Is there a gap in a qutrit chain with the moves 01 ↔ 10, 02 ↔ 20 and 11 ↔ 22?

Each site of an infinite chain has the states |0⟩, |1⟩, |2⟩, and H = Σhᵢ, where hᵢ acts on 2 consecutive sites as P₁ + P₂ + P₃ + P₄, with orthogonal projectors on
P₁: |01⟩ + 2|10⟩
P₂: 2|02⟩ − 3|20⟩
P₃: 2|11⟩ + |22⟩
P₄: |21⟩
Bound Δ, the infimum of the positive spectrum over all finite defects and domain walls between zero-energy states.

All bounds are rounded outwards (lower ones down, upper ones up). The percentage width comes from the printed bounds, as does the percentage after “at least”, which is rounded down.

The moves conserve the count N(1) + N(2). Up to period 3, the repeating pattern on which no term acts is 0.

Upper bounds. H maps a finite defect in such patterns only to other shapes and positions of it, and any positive level among these is at least Δ (z is the Bloch phase per step, tried at ±1). A search of hundreds of defects for low levels gave these examples:
- …000 1 000… only hops, in steps of 1. On it 5H = 5 + 2z + 2z⁻¹. At z = −1 this is 1/5.
- …000 2 000… only hops, in steps of 1. On it 13H = 13 − 6z − 6z⁻¹. At z = 1 this is 1/13.

On 3 sites, h₁+h₂ splits the strings on which it acts into connected classes:
001 010 100: [[1,2,0], [2,5,2], [0,2,4]]/5, eigenvalues 0, 3/5, 7/5
002 020 200: [[4,−6,0], [−6,13,−6], [0,−6,9]]/13, eigenvalues 0, 7/13, 19/13
011 022 101 110 202 220: [[65,26,26,0,0,0], [26,33,0,0,−30,0], [26,0,65,26,0,0], [0,0,26,104,0,26], [0,−30,0,0,65,−30], [0,0,0,26,−30,58]]/65, eigenvalues 0.00141, 0.529, 0.607, 1.39, …
012 102 120: [[13,26,0], [26,72,−30], [0,−30,45]]/65, characteristic polynomial x(65x² − 130x + 49), eigenvalues 0, (65 − 4√65)/65, (65 + 4√65)/65
021 201 210: [[85,−30,0], [−30,58,26], [0,26,117]]/65, characteristic polynomial (x − 2)(65x² − 130x + 49), eigenvalues (65 − 4√65)/65, (65 + 4√65)/65, 2
111 122 221 (and 1 more with this spectrum): [[8,2,2], [2,1,0], [2,0,6]]/5, characteristic polynomial (x − 1)(25x² − 50x + 4), eigenvalues (5 − √21)/5, 1, (5 + √21)/5
121 (and 1 more with this spectrum): 1

A short certificate, checked exactly, is M = 0.52{h₁,h₂} + 0.4{h₂,h₃} + 0.08{h₃,h₄} + 0.6{h₁,h₃} + 0.4{h₂,h₄} + {h₁,h₄} + ΣᵢΣ_P aᵢ(P) Pᵢ ≥ 0, where h = ΣP:
projector | a₁, a₂, a₃, a₄ | 1 − Σa
P₁ | 0.23, 0.38, 0.2, 0.12 | 0.07
P₂ | 0.25, 0.42, 0.22, 0.04 | 0.07
P₃ | 0, 0.4, 0.4, 0.13 | 0.07
P₄ | 0, 0.5, 0.4, 0.03 | 0.07
The anticommutators have total weight 1 at each distance up to 3, as in H², and farther terms commute and have products ≥ 0. So the translates of M add up to at most H² − 0.07H, and Δ ≥ 0.07.

Lower bounds. Let εₘ be the least nonzero level of m consecutive terms with open ends. Terms more than 1 apart commute, so their products are ≥ 0, and ‖h‖ ≤ 1. Squaring the block and adding its translates, as Knabe did, then gives Δ ≥ (mεₘ − 1)/(m − 1), which no length below makes positive. More flexibly, a semidefinite program makes Σᵢⱼhᵢhⱼ/(m − |i − j|) − γΣhᵢ/m + Y⊗1 − 1⊗Y ≥ 0 on the block, where Y acts on the excited states of m − 1 terms, within each class of strings that they connect. Over all translates Y cancels and only distant products are missing, so H² ≥ γH and Δ ≥ γ.
m | largest matrix | εₘ ≥ | in the class of | unknowns in Y | γ | seconds
2 | 6 | 0.00141 | 011 | 4 | fails (≈ −0.85) | 0.03
3 | 12 | 0.00170 | 0011 | 50 | 0.0769230 | 0.08
4 | 30 | 0.00173 | 00011 | – | not run | 0.01
5 | 90 | 0.00172 | 000011 | – | not run | 0.04
6 | 210 | 0.00171 | 0000011 | – | not run | 0.2

What mattered at m = 3. Each version of that inequality is limited by a worst block state (uncertified), whose products at distance 0, 1, … add up to about the best γ, in units of its energy. With Y = 0 it has 10, 51, 39% of its energy on successive terms, whereas Y forces equal shares.
version | % of its energy in the leading parts of h | products by distance | γ
Y = 0 | P₁: 49, P₃: 37, P₂: 14 | 1.000, −1.502, 0.016 | none
no products beyond distance 1 | P₂: 50, P₄: 22, P₃: 14, P₁: 14 | 1.000, −1.002 | none
full | P₂: 100 | 1.0000, −0.9231, ≈0 | 0.0769230

So 0.0769230 ≤ Δ ≤ 1/13, a width of under 0.001% of the upper bound. The level ε₆ ≤ 0.00172, with <1, 1, 4, 14, 47, 34% of its energy on successive terms, lies at least 97% below Δ: the ends put it inside the bulk gap.